Consistent marginals for a spin-½ chain with XXX and XZ terms

Each site n ∈ ℤ has a spin ½, with Pauli matrices Xₙ, Yₙ, Zₙ, and

H = Σₙ [XₙXₙ₊₁Xₙ₊₂ − XₙZₙ₊₁].

Bound the ground-state energy per site, e, by requiring a cluster's density matrix to look translation invariant.

Gaps and percentages come from the printed, rounded numbers, unless stated otherwise.

On sites 1…4, sharing each term equally among its copies gives

K = (1/2) (X₁X₂X₃ + X₂X₃X₄) − (1/3) (X₁Z₂ + X₂Z₃ + X₃Z₄),

whose translates add up to H. The lowest of the 16 levels of K is −1.2141. The lowest is a root of 81λ⁴ − 135λ² + 23. So e ≥ −1.2141 (bounds are verified and rounded outwards). Averaged over translations, the true state has the same reduced density matrix (marginal) on sites 1, 2, 3 and on 2, 3, 4, and minimizing ⟨K⟩ under that condition raises the bound to −1.1711. To see what matters, each row below requires one more operator to have the same mean on all its copies in the cluster. Each was picked for its gain and simplicity, from up to 13 tried at that step.

operator | copies' means in the previous optimal density matrix | e ≥ | part of the full gain so far
XₙZₙ₊₁ | 0.37, 0.27, 0.58 | −1.1913 | 53%
ZₙXₙ₊₂ | 0.00, 0.30 | −1.1711 | 100%

The multipliers of these conditions add terms that cancel between translates. Rounded, they give the certificate

K′ = 0.5 X₁X₂X₃ + 0.5 X₂X₃X₄ − 0.5 X₁Z₂ − 0.4 X₂Z₃ − 0.1 X₃Z₄ − 0.1 Z₁X₃ + 0.1 Z₂X₄.

The lowest of the 16 levels of K′ is −1.1734. The lowest is a root of 625λ⁴ − 1175λ² + 433. So e ≥ −1.1734. The last row's −1.1711 uses the multipliers before rounding, in a separate certificate.

On sites 1…5, equal shares give −1.2028, and equal marginals on 1…4 and on 2…5 give −1.1617.

operator | copies' means in the previous optimal density matrix | e ≥ | part of the full gain so far | lost if only this row is dropped (from unrounded values)
XₙZₙ₊₁ | 0.35, 0.25, 0.32, 0.58 | −1.1792 | 57% | 11%
XₙXₙ₊₁Xₙ₊₂ | −0.872, −0.821, −0.819 | −1.1639 | 95% | 4%
ZₙXₙ₊₂ | 0.00, 0.26, 0.26 | −1.1639 | 95% | 0.2%
YₙYₙ₊₂Zₙ₊₃ | −0.80, 0.005 | −1.1639 | 95% | 4%
ZₙZₙ₊₂Xₙ₊₃ | −0.166, −0.246 | −1.1627 | 98% | 3%
XₙXₙ₊₃ | 0.900, 0.883 | −1.1624 | 98% | 0.8%

Rounded, the multipliers of these conditions give

K″ = 0.06 X₁X₂X₃ + 0.57 X₂X₃X₄ + 0.37 X₃X₄X₅ − 0.21 X₁Z₂ − 0.34 X₂Z₃ − 0.32 X₃Z₄ − 0.13 X₄Z₅ + 0.01 Z₁X₃ − 0.02 Z₂X₄ + 0.01 Z₃X₅ − 0.01 Y₁Y₃Z₄ + 0.01 Y₂Y₄Z₅ + 0.03 Z₁Z₃X₄ − 0.03 Z₂Z₄X₅ + 0.03 X₁X₄ − 0.03 X₂X₅.

The lowest of the 32 levels of K″ is −1.1641. So e ≥ −1.1641. The last row's −1.1624 uses the multipliers before rounding, and the full −1.1617 uses all the conditions, in separate certificates.

Matrix-product states of bond dimension χ give e ≤ −1.15797 (χ = 2) and −1.15826 (χ = 4 to 32). The best product state found has −1.15427, so the correlation energy is about 0.00399. The table's three lower bounds impose no condition, equal means for the terms of H, and equal marginals. The gap from the third to −1.15826 is given relative to the correlation energy.

cluster | states | no condition | terms of H | marginals | gap | time
1, 2, 3 | 8 | −1.225 | −1.225 | −1.225 | 17× | 0.01 s
1…4 | 16 | −1.2141 | −1.184 | −1.1711 | 322% | 0.02 s
1…5 | 32 | −1.2028 | −1.1639 | −1.1617 | 86% | 0.03 s
1…6 | 64 | −1.198 | −1.1618 | −1.1598 | 39% | 0.2 s
1…7 | 128 | −1.193 | −1.1608 | −1.15849 | 5.8% | 3 s

Hence −1.15849 ≤ e ≤ −1.15826. The lower bound comes from the marginals on sites 1…7, by a separate certificate that is not printed. On sites 1…7, operators outside H close 91% of the gap left at −1.1608.

uncertified mean | optimum on 4 spins | on 7 | trial state
XₙXₙ₊₁Xₙ₊₂ | −0.829 | −0.856 | −0.857
XₙZₙ₊₁ | 0.342 | 0.302 | 0.301
ZₙXₙ₊₂ | 0.241 | 0.277 | 0.278

The optimum has entropy 2.00 bits on sites 1…4 but 2.05 on 1, 2, 3, a drop that no translation-invariant state can have. On 1…7 the drop is 0.038 bits.

With coefficient g on O = XₙZₙ₊₁, equal marginals within sites 1…6 and freshly optimized trial states with χ ≤ 16 give:

g | e ≥ | e ≤ | product state | gap | ⟨O⟩ at the optimum | in the trial state
−0.25 | −1.010387 | −1.010380 | −1.010363 | too little correlation energy | 0.083 | 0.083
−0.5 | −1.041197 | −1.041102 | −1.040824 | 34% | 0.163 | 0.162
−1 | −1.1598 | −1.15826 | −1.15427 | 39% | 0.307 | 0.301
−1.5 | −1.3438 | −1.3366 | −1.3198 | 43% | 0.423 | 0.407
−2 | −1.578 | −1.559 | −1.517 | 45% | 0.507 | 0.480